Ground-state bootstrap of a soft mode with two components

On the whole of ℝ², with ħ = 1, H = ½(p_x² + p_y²) + V and
  V = 0.5(x² + y²) + (x² + y²)² − 0.5(x³ − 3xy²) − 3x.
Bound the ground energy E₀ on both sides.

Bounds, including derived ones, are rounded outwards (lower ones down, upper ones up). Widths, growth factors and percentages come from the printed numbers.

Expanded, V = x⁴ + 2x²y² + y⁴ − 0.5x³ + 1.5xy² + 0.5x² + 0.5y² − 3x. The ground state is invariant under y → −y. The partial derivatives of V are
  V_x = 4x³ + 4xy² − 1.5x² + 1.5y² + x − 3
  V_y = 4x²y + 4y³ + 3xy + y
Stationarity, ⟨[H, O]⟩ = 0, gives
  O = xp_x: ⟨p_x²⟩ = 4⟨x⁴⟩ + 4⟨x²y²⟩ − 1.5⟨x³⟩ + 1.5⟨xy²⟩ + ⟨x²⟩ − 3⟨x⟩
  O = yp_y: ⟨p_y²⟩ = 4⟨x²y²⟩ + 4⟨y⁴⟩ + 3⟨xy²⟩ + ⟨y²⟩
  O = p_x: 4⟨x³⟩ + 4⟨xy²⟩ − 1.5⟨x²⟩ + 1.5⟨y²⟩ + ⟨x⟩ − 3 = 0
So E₀ = ⟨ε⟩, with ε = 3x⁴ + 6x²y² + 3y⁴ − 1.25x³ + 3.75xy² + x² + y² − 4.5x.

Every state has ⟨O†O⟩ ≥ 0, and the ground state also has ⟨O†[H, O]⟩ ≥ 0, as O cannot lower its energy. For O = ∂_x + W, with a polynomial W, these are ⟨P⟩ ≥ 0 and ⟨N⟩ ≥ 0, where
  P = xV_x + W² − W_x, N = ½V_xx − 2WV_x + 0.5|∇W|², and likewise in the other variables.

From below:
  O = ∂_x − 1.5 + 1.3x + 0.8x² + 1.2y²: P₁ = 4.64x⁴ + 5.92x²y² + 1.44y⁴ + 0.58x³ + 4.62xy² + 0.29x² − 3.6y² − 8.5x + 0.95
  O = ∂_y + 2.1y + 0.5xy: P₂ = 4.25x²y² + 4y⁴ + 5.1xy² + 5.41y² − 0.5x − 2.1
  ε − 0.5P₁ − 0.5P₂ = 0.68x⁴ + 0.915x²y² + 0.28y⁴ − 1.54x³ − 1.11xy² + 0.855x² + 0.095y² + 0.575
This equals 0.55 + Σ vᵀGv, where the positive pivots of G's Gaussian elimination show that it is a sum of squares:
  v = (y², x², x, 1), G = [0.28, 0.3625, −0.395, −0.0275; 0.3625, 0.68, −0.77, −0.017; −0.395, −0.77, 0.889, 0; −0.0275, −0.017, 0, 0.025], pivots ≈ 0.28, 0.21, 0.014, 0.0029
  v = (xy, y), G = [0.19, −0.16; −0.16, 0.15], pivots ≈ 0.19, 0.015
Hence E₀ ≥ 0.55.

From above:
  O = ∂_x + 3x: N₃ = −24x⁴ − 24x²y² + 9x³ − 9xy² + 2y² + 16.5x + 5
  O = ∂_y + 3.2y: N₄ = −25.6x²y² − 25.6y⁴ − 19.2xy² + 2x² − 0.4y² + 1.5x + 5.62
  −ε − 0.19N₃ − 0.17N₄ − 0.44V_x = 1.56x⁴ + 2.912x²y² + 1.352y⁴ − 2.22x³ − 0.536xy² − 0.68x² − 1.972y² + 0.67x − 0.5854
This equals −1.4 + x²y² + vᵀGv:
  v = (y², x², x, 1), G = [1.352, 0.956, −0.268, −0.986; 0.956, 1.56, −1.11, −0.85; −0.268, −1.11, 1.02, 0.335; −0.986, −0.85, 0.335, 0.8146], pivots ≈ 1.4, 0.88, 0.0084, 0.024
Hence E₀ ≤ 1.4.

Give weight 1 to x and y and weight 2 to each momentum. Both conditions, for all O up to a total weight, and stationarity, for products of two such O, form a semidefinite program in the moments. Its least and greatest ⟨H⟩ bound E₀, and its duals are checked exactly. The width between the bounds is relative to the zero-point energy, E₀ − min V ≈ 2.70.

constraints | free moments | lower | upper | width | seconds
⟨V⟩ with position moments only | 8 | −2.0130 | none | — | 0.02
weight 2, without ⟨O†[H, O]⟩ ≥ 0 | 7 | 0.57 | none | — | 0.03
weight 2 (8 operators) | 9 | 0.57 | 1.20 | 0.23 | 0.05
weight 3 (16 operators) | 19 | 0.6866 | 0.6997 | 0.0049 | 0.08
weight 4 (30 operators) | 29 | 0.691211 | 0.69155 | 1.3×10⁻⁴ | 0.2
weight 5 (50 operators) | 47 | 0.69123561 | 0.69123570 | 3.3×10⁻⁸ | 0.8

Trial states give E₀ ≤ 0.715 (Hartree product) and E₀ ≤ 0.69123564 (44 oscillator states a variable). The bootstrap's upper bound passes the first at weight 3.

With constraints left out at weight 3, each bound's distance from the opposite end of the best interval, [0.69123561, 0.69123564], grows by the factor in brackets:

restriction | lower | upper
momenta appear in no product | 0.679 (×2.6) | 1.11 (×49)
no O above weight 2 mixes variables | 0.678 (×2.9) | 0.769 (×9.2)
⟨O†[H, O]⟩ ≥ 0 only to weight 2, stationarity kept | 0.57 (×26) | 1.20 (×60)
no O of weight 3 acts on x | 0.622 (×15) | 0.97 (×33)
no O of weight 3 acts on y | 0.632 (×13) | 0.90 (×25)

The same constraints bound other means. The further columns are uncertified.

mean of | certified at weight 3 | a loose optimum at weight 2, without ⟨O†[H, O]⟩ ≥ 0 | Hartree product state
x | [0.6431, 0.6483] | 0.60 | 0.65
x² | [0.6167, 0.6232] | 0.58 | 0.61
y² | [0.1885, 0.1919] | 0.21 | 0.18
x²y² | [0.1001, 0.1043] | 0.098 | 0.11
x⁴ | [0.7452, 0.7515] | 0.68 | 0.74
p_x² | [1.281, 1.297] | 1.14 | 1.30

The covariance of x² and y² is in [−0.0195, −0.0119], so they are anticorrelated. O = y − 0.26xy − 0.03x²y − 0.05y³ has zero mean, ⟨O[H, O]⟩ ≤ 0.3262 and ⟨O²⟩ ≥ 0.125, so E₁ − E₀ ≤ 2.610 (diagonalization gives 2.403). A Gaussian with variances 0.19 and 0.18, centred at (0.64, 0), gives E₀ ≤ 0.7376, above the best upper bound by 1.7% of the zero-point energy.